Example 1. Bounding the vertical ionization energy: the molecule H₂O₂Si (SMILES O=[SiH]O), in 6-31G

The molecule H₂O₂Si (SMILES O=[SiH]O, with its heavy atoms numbered from the left). Its nuclei are fixed at these points, in Å:
O1 −0.434 −1.4 0
Si 0.35 −0.115 0
O3 −0.25 1.38 0
H4 1.756 0.191 0
H5 −1.183 1.582 0
We keep 18 electrons in 28 localized RHF/6-31G orbitals, and freeze 14 core electrons. Filled in Hartree–Fock: 1 = sp(O1), 2 = p(O1), 3 = σ(O1–Si), 4 = πz(O1–Si), 5 = σ(Si–O3), 6 = σ(Si–H4), 7 = sp(O3), 8 = pz(O3), 9 = σ(O3–H5). Empty: 10 = σ*(O1–Si), 11 = πz*(O1–Si), 12 = σ*(Si–O3), 13 = σ*(Si–H4), 14 = σ*(O3–H5). Outer (empty, and beyond the valence shells): 15–18 = s, px, py, pz on O1; 19–22 = s, px, py, pz on Si; 23–26 = s, px, py, pz on O3; 27 = s on H4; 28 = s on H5.

H is the Hamiltonian in these orbitals, defined by its integrals rounded to doubles, and E(18) is its lowest singlet energy with 18 electrons and E(17) its lowest doublet energy with 17, in this finite basis and not the continuum. Energies are in millihartree, measured from the Hartree–Fock energy, rounded to −439.69383 hartree. Hartree–Fock means the solution that our iterations reach, which need not be the lowest. Bounds are proved, rounding errors included, and other numbers are only computed. The bounds on each energy are rounded outwards, and their sums and differences come from the printed numbers. A solve can stop short of its optimum, usually by under 0.1 millihartree, so two solves of the same program can differ slightly. We want D = E(17) − E(18).

On the diagonal of the Fock matrix, the highest occupied orbitals are πz(O1–Si) at −470, p(O1) at −478 and pz(O3) at −569, and the lowest empty ones are πz*(O1–Si) at 114, outer s(Si) at 326 and outer pz(Si) at 332. For E(17), the part of Hartree–Fock below is played by a low determinant that we get from it by removing 4↓.

A lower bound L comes from a semidefinite program that writes H − L as a sum of squares, plus terms that vanish at this electron number and spin. The P, Q and G conditions supply the squares O†O in which O is a sum of terms a_p a_q (P), of terms a†_p a†_q (Q), or of terms a†_p a_q and a constant (G). The T2′ condition supplies (C + u)†(C + u) + (C + v)(C + v)†, whose three-body parts cancel. Here C is a sum of cubic terms a†_p a_q a_r, and u and v are sums of single annihilators. For a singlet we use the doublet part of T2′, in which C has spin ½, and otherwise its terms that change S_z by ½, in the state with S_z = S. The dual program minimizes the energy over one- and two-electron density matrices that give the vanishing terms a zero mean and no allowed square a negative one. No real state need have these relaxed density matrices. A square's mean is a quadratic form in its coefficients, so each condition says that this form's matrix has no negative eigenvalue. To write it, we normal-order the terms with respect to Hartree–Fock, and count distinct products of spin-orbital operators as orthonormal.

Upper bounds come from selected-CI trial states. For each energy we try two or more choices of orbitals and starting point, suggested by a rough solve with T2′ in full, and keep the most promising.

Errors don't cancel when we bound each energy separately: a lower bound on D needs lower bounds on the energies that it adds and upper bounds on those that it subtracts. We first compute a series of bounds on each energy, from cheap to costly. To see which of them matter for D, we then start from the cheapest and bring in the others one at a time. Each step goes where the slack is, as judged from the bounds already in use. We estimate each energy as its trial state's plus the second-order perturbation correction, and a bound's slack as its distance from that estimate. If a lower bound passes the estimate, we measure the slack from that bound instead. Where a second-order correction has too many terms to sum, we estimate it from a random sample of them. Until the sign of D is proved, we aim to prove the sign of its present estimate. A lower bound is raised by allowing T2′ on more index triples pqr, with any u and v. Occupied means filled or half filled in Hartree–Fock, and outer orbitals are the empty ones beyond the valence shells. We give the lowest eigenvalue of that T2′ matrix at the previous lower bound's relaxed density matrices, in thousandths. A negative eigenvalue is a violation, and any above −0.05 is shown as 0.

We start with the smallest trial states, and the lower bounds from P, Q and G alone:
energy | determinants | in | upper bound | correction | estimate | lower bound
E(18) | 2,000 | localized orbitals | −273.25 | −50.95 | −324.20 | −403.11
E(17) | 998 | localized orbitals | 167.79 | −91.42 | 76.37 | −16.85
So D ≥ −16.85 + 273.25 = 256.40 and D ≤ 167.79 + 403.11 = 570.90, and we estimate D ≈ 400.57.

That already proves that removing an electron to leave a doublet costs energy. We go on to narrow the interval.

Step 1. The slack that we can reduce is 78.91 below E(18), 50.95 above E(18), 93.22 below E(17) and 91.42 above E(17).
We take the next lower bound on E(17), which allows T2′ on the 5346 triples with at least two indices occupied, where the lowest eigenvalue is −44.3. Then E(17) ≥ 30.25, which gains 47.10.
So D ≥ 30.25 + 273.25 = 303.50.

Step 2. The slack that we can reduce is 78.91 below E(18), 50.95 above E(18), 46.12 below E(17) and 91.42 above E(17).
We take the next trial state for E(17), of about 20,000 determinants. Then E(17) ≤ 99.25, which gains 68.54, and the correction of −27.60 makes the estimate 71.65.
So D ≤ 99.25 + 403.11 = 502.36.

Step 3. The slack that we can reduce is 78.91 below E(18), 50.95 above E(18), 41.40 below E(17) and 27.60 above E(17).
We take the next lower bound on E(18), which allows T2′ on the 5346 triples with at least two indices occupied, where the lowest eigenvalue is −25.3. Then E(18) ≥ −363.13, which gains 39.98.
So D ≤ 99.25 + 363.13 = 462.38.

Step 4. The slack that we can reduce is 38.93 below E(18), 50.95 above E(18), 41.40 below E(17) and 27.60 above E(17).
We take the next trial state for E(18), of about 40,000 determinants. Then E(18) ≤ −308.62, which gains 35.37, and the correction of −19.62 makes the estimate −328.24.
So D ≥ 30.25 + 308.62 = 338.87.

Step 5. The slack that we can reduce is 34.89 below E(18), 19.62 above E(18), 41.40 below E(17) and 27.60 above E(17).
We take the next lower bound on E(17), which allows T2′ on the 10976 triples with at most one outer index, where the lowest eigenvalue is −12.3. Then E(17) ≥ 51.07, which gains 20.82.
So D ≥ 51.07 + 308.62 = 359.69.

Step 6. The slack that we can reduce is 34.89 below E(18), 19.62 above E(18), 20.58 below E(17) and 27.60 above E(17).
We take the next lower bound on E(18), which allows T2′ on the 10976 triples with at most one outer index, where the lowest eigenvalue is −9.4. Then E(18) ≥ −341.74, which gains 21.39.
So D ≤ 99.25 + 341.74 = 440.99.

Step 7. The slack that we can reduce is 13.50 below E(18), 19.62 above E(18), 20.58 below E(17) and 27.60 above E(17).
We take the next trial state for E(17), of about 400,000 determinants. Then E(17) ≤ 74.63, which gains 24.62, and the correction of −9.04 makes the estimate 65.59.
So D ≤ 74.63 + 341.74 = 416.37.

Step 8. The slack that we can reduce is 13.50 below E(18), 19.62 above E(18), 14.52 below E(17) and 9.04 above E(17).
We take the next trial state for E(18), of about 200,000 determinants. Then E(18) ≤ −317.72, which gains 9.10, and the correction of −10.28 makes the estimate −328.00.
So D ≥ 51.07 + 317.72 = 368.79.

Step 9. The slack that we can reduce is 13.74 below E(18), 10.28 above E(18), 14.52 below E(17) and 9.04 above E(17).
We take the next lower bound on E(17), which allows T2′ on all 21952 triples, where the lowest eigenvalue is −3.1. Then E(17) ≥ 61.26, which gains 10.19.
So D ≥ 61.26 + 317.72 = 378.98.

Step 10. The slack that we can reduce is 13.74 below E(18), 10.28 above E(18) and 9.04 above E(17).
We take the next lower bound on E(18), which allows T2′ on all 21952 triples, where the lowest eigenvalue is −2.9. Then E(18) ≥ −331.53, which gains 10.21.
So D ≤ 74.63 + 331.53 = 406.16.

Step 11. The slack that we can reduce is 10.28 above E(18) and 9.04 above E(17).
We take the next trial state for E(18), of about 2.4 million determinants. Then E(18) ≤ −325.64, which gains 7.92, and the correction of −3.31 makes the estimate −328.95.
So D ≥ 61.26 + 325.64 = 386.90.

Step 12. The slack that we can reduce is 9.04 above E(17).
We take the next trial state for E(17), of about 2 million determinants. Then E(17) ≤ 69.15, which gains 5.48, and the correction of −4.26 makes the estimate 64.89.
So D ≤ 69.15 + 331.53 = 400.68.

In the end 386.90 ≤ D ≤ 400.68, which is about 10.53 to 10.90 eV. The estimated slack that remains is 6.21 in the lower bounds and 7.57 in the upper bounds.

From the best trial state for E(18) to that for E(17), the occupations that change most are p(O1) by −0.90.

Example 2. Bounding the singlet–triplet gap: ozone beside ozone, 2.00 Å apart, in the valence orbitals of 6-31G

The definitions and methods carry over from above, with every symbol now referring to this example.

Ozone beside ozone, stacked in parallel 2.00 Å apart (atoms 1 to 3 are the first one's). Its nuclei are fixed at these points, in Å:
O1 −1.073 −1 −0.205
O2 0 −1 0.41
O3 1.073 −1 −0.205
O4 −1.073 1 −0.205
O5 0 1 0.41
O6 1.073 1 −0.205
We keep 36 electrons in 24 localized RHF/6-31G valence orbitals, freeze 12 core electrons and leave out everything beyond the span of the intrinsic atomic orbitals (built on a minimal ANO-RCC basis). Filled in Hartree–Fock: 1 = s(O1), 2 = p(O1), 3 = σ(O1–O2), 4 = π(O1–O2), 5 = sp(O2), 6 = σ(O2–O3), 7 = π(O2–O3), 8 = s(O3), 9 = p(O3), 10 = s(O4), 11 = p(O4), 12 = σ(O4–O5), 13 = π(O4–O5), 14 = sp(O5), 15 = σ(O5–O6), 16 = π(O5–O6), 17 = s(O6), 18 = p(O6). Empty: 19 = σ*(O1–O2), 20 = π*(O1–O2–O3), 21 = σ*(O2–O3), 22 = σ*(O4–O5), 23 = π*(O4–O5–O6), 24 = σ*(O5–O6).

H is the Hamiltonian in these orbitals, defined by its integrals rounded to doubles, and E(singlet) and E(triplet) are its lowest energies at those spins, in this finite basis and not the continuum. Energies are in millihartree, measured from the Hartree–Fock energy, rounded to −448.13123 hartree. We want D = E(triplet) − E(singlet).

On the diagonal of the Fock matrix, the highest occupied orbitals are p(O1) at −629, p(O3) at −629 and p(O4) at −629, and the lowest empty ones are π*(O1–O2–O3) at −46, π*(O4–O5–O6) at −46 and σ*(O1–O2) at 418. For E(triplet), the part of Hartree–Fock below is played by a low determinant that we get from it by removing 13↓ and adding 23↑.

Occupied means filled or half filled in Hartree–Fock.

We start with the smallest trial states, and the lower bounds from P, Q and G alone:
energy | determinants | in | upper bound | correction | estimate | lower bound
E(singlet) | 3,000 | localized orbitals | −419.09 | −48.18 | −467.27 | −583.90
E(triplet) | 3,000 | natural orbitals | −401.55 | −69.08 | −470.63 | −557.83
So D ≥ −557.83 + 419.09 = −138.74 and D ≤ −401.55 + 583.90 = 182.35, and we estimate D ≈ −3.36.

Step 1, aiming to prove D < 0. The slack that we can reduce is 116.63 below E(singlet) and 69.08 above E(triplet).
We take the next lower bound on E(singlet), which allows T2′ on the 11664 triples with at least two indices occupied, where the lowest eigenvalue is −41.6. Then E(singlet) ≥ −533.89, which gains 50.01.
So D ≤ −401.55 + 533.89 = 132.34.

Step 2, aiming to prove D < 0. The slack that we can reduce is 66.62 below E(singlet) and 69.08 above E(triplet).
We take the next trial state for E(triplet), of about 60,000 determinants. Then E(triplet) ≤ −448.92, which gains 47.37, and the correction of −18.89 makes the estimate −467.81.
So D ≤ −448.92 + 533.89 = 84.97.

Step 3, aiming to prove D < 0. The slack that we can reduce is 66.62 below E(singlet) and 18.89 above E(triplet).
We take the next lower bound on E(singlet), which allows T2′ on the 13608 triples with at least one index occupied, where the lowest eigenvalue is −21.5. Then E(singlet) ≥ −503.13, which gains 30.76.
So D ≤ −448.92 + 503.13 = 54.21.

Step 4, aiming to prove D < 0. The slack that we can reduce is 35.86 below E(singlet) and 18.89 above E(triplet).
We take the next lower bound on E(singlet), which allows T2′ on all 13824 triples, where the lowest eigenvalue is −8.8. Then E(singlet) ≥ −498.22, which gains 4.91.
So D ≤ −448.92 + 498.22 = 49.30.

Step 5, aiming to prove D < 0. The slack that we can reduce is 18.89 above E(triplet).
We take the next trial state for E(triplet), of about 300,000 determinants. Then E(triplet) ≤ −459.76, which gains 10.84, and the correction of −10.23 makes the estimate −469.99.
So D ≤ −459.76 + 498.22 = 38.46.

Step 6, aiming to prove D < 0. The slack that we can reduce is 10.23 above E(triplet).
We take the next trial state for E(triplet), of about 2.8 million determinants. Then E(triplet) ≤ −467.49, which gains 7.73, and the correction of −2.17 makes the estimate −469.66.
So D ≤ −467.49 + 498.22 = 30.73.

We have no more bounds that could help to prove D < 0. We narrow the interval from its other side.

Step 7. The slack that we can reduce is 48.18 above E(singlet) and 88.17 below E(triplet).
We take the next lower bound on E(triplet), which allows T2′ on the 12274 triples with at least two indices occupied, where the lowest eigenvalue is −79.4. Then E(triplet) ≥ −498.70, which gains 59.13.
So D ≥ −498.70 + 419.09 = −79.61.

Step 8. The slack that we can reduce is 48.18 above E(singlet) and 29.04 below E(triplet).
We take the next trial state for E(singlet), of about 15,000 determinants. Then E(singlet) ≤ −458.30, which gains 39.21, and the correction of −21.77 makes the estimate −480.07.
So D ≥ −498.70 + 458.30 = −40.40.

We now estimate D ≈ 10.41.

Step 9, aiming to prove D > 0. The slack that we can reduce is 21.77 above E(singlet) and 29.04 below E(triplet).
We take the next lower bound on E(triplet), which allows T2′ on the 13699 triples with at least one index occupied, where the lowest eigenvalue is −11.3. Then E(triplet) ≥ −480.18, which gains 18.52.
So D ≥ −480.18 + 458.30 = −21.88.

Step 10, aiming to prove D > 0. The slack that we can reduce is 21.77 above E(singlet) and 10.52 below E(triplet).
We take the next trial state for E(singlet), of about 300,000 determinants. Then E(singlet) ≤ −481.41, which gains 23.11, and the correction of −5.13 makes the estimate −486.54.
So D ≥ −480.18 + 481.41 = 1.23.

That proves that the singlet lies below the triplet. We go on to narrow the interval.

Step 11. The slack that we can reduce is 5.13 above E(singlet) and 10.52 below E(triplet).
We take the next lower bound on E(triplet), which allows T2′ on all 13824 triples, where the lowest eigenvalue is −2.3. Then E(triplet) ≥ −477.96, which gains 2.22.
So D ≥ −477.96 + 481.41 = 3.45.

Step 12. The slack that we can reduce is 5.13 above E(singlet).
We take the next trial state for E(singlet), of about 2.5 million determinants. Then E(singlet) ≤ −486.59, which gains 5.18, and the correction of −1.63 makes the estimate −488.22.
So D ≥ −477.96 + 486.59 = 8.63.

In the end 8.63 ≤ D ≤ 30.73, which is about 0.23 to 0.84 eV. The estimated slack that remains is 18.30 in the lower bounds and 3.80 in the upper bounds.

From the best trial state for E(singlet) to that for E(triplet), the occupations that change most are π*(O4–O5–O6) by +0.23, π*(O1–O2–O3) by +0.22, π(O1–O2) by −0.11, π(O2–O3) by −0.11, π(O4–O5) by −0.11 and π(O5–O6) by −0.11.